Inner projections for two particles in a two-dimensional trap, with softened dipolar repulsion

Two particles in ℝ² have H = ½(p₁² + p₂² + r₁² + r₂²) + V in oscillator units, with V = 3/(1 + r³) at distance r. E is the lowest level with relative angular momentum 1 (as for polarized fermions) and an unexcited centre of mass.

Bounds are rounded outwards (lower ones down, upper ones up). Gaps come from the printed numbers.

Write the state as f(r) times the free r exp(−r²/4). On f, H = 3 + K + V, and means ⟨…⟩ have the weight r³ exp(−r²/2). Here Krᵏ = k rᵏ − k(k + 2) rᵏ⁻², so Kr² = −8 + 2r² and Kr³ = −15r + 3r³. Its levels are 0, 2, 4, … ⟨Krᵏ⟩ = 0 and ⟨r⟩ = μ = (3/2)√(π/2) ≈ 1.879971 give ⟨r²⟩ = 4, ⟨r³⟩ = 5μ, ⟨r⁴⟩ = 24, ⟨r⁵⟩ = 35μ, ⟨r⁶⟩ = 192, ⟨r⁷⟩ = 315μ, ⟨r⁸⟩ = 1920 and ⟨r⁹⟩ = 3465μ.

Schwarz's inequality gives V ≥ |g⟩⟨g|/⟨g²/V⟩ for any g. Choosing g = (K − ε)f makes this weaker repulsion solvable: it lifts as many of K's levels above ε as the quadratic form G = ⟨fg⟩ + ⟨g²/V⟩ has negative directions. Try f = 1, with Kf = 0 and 1/V = (1 + r³)/3:
⟨(1 + r³)f²⟩ = ⟨1 + r³⟩ = 1 + 5μ.
So G ≈ 3.4666ε² − ε, negative from 0 to 0.288. Hence E − 3 ≥ 0.288.

At ε = 0.497, one level must be lifted:
f = 1 + 0.154r² − 0.021r³
g = −1.729 + 0.315r + 0.231462r² − 0.052563r³
⟨fg⟩ ≈ −0.916618
⟨g²/V⟩ ≈ 0.916452.
G ≈ −0.000166 < 0, so E − 3 ≥ 0.497. Bazley's projection on 1, 2, 4, 8 and 16 of K's eigenfunctions gives 0.288, 0.423, 0.502, 0.5210 and 0.522112.

Building f from the first n of 1, r², r³, …, with Rayleigh–Ritz in the same, encloses E − 3. Gaps are relative to V's shift of this level, about 0.522.
n | lower | upper | gap | time
2 | 0.42 | 0.54 | 23% | 8 ms
3 | 0.497 | 0.524 | 5.2% | 9 ms
4 | 0.5182 | 0.5223 | 0.79% | 10 ms
6 | 0.52182 | 0.52216 | 0.065% | 20 ms
8 | 0.52202 | 0.52215 | 0.025% | 30 ms
12 | 0.5221347 | 0.5221396 | 0.00094% | 60 ms
16 | 0.522139402 | 0.522139503 | 1.9×10⁻⁵% | 0.12 s
So 3.522139402 ≤ E ≤ 3.522139503.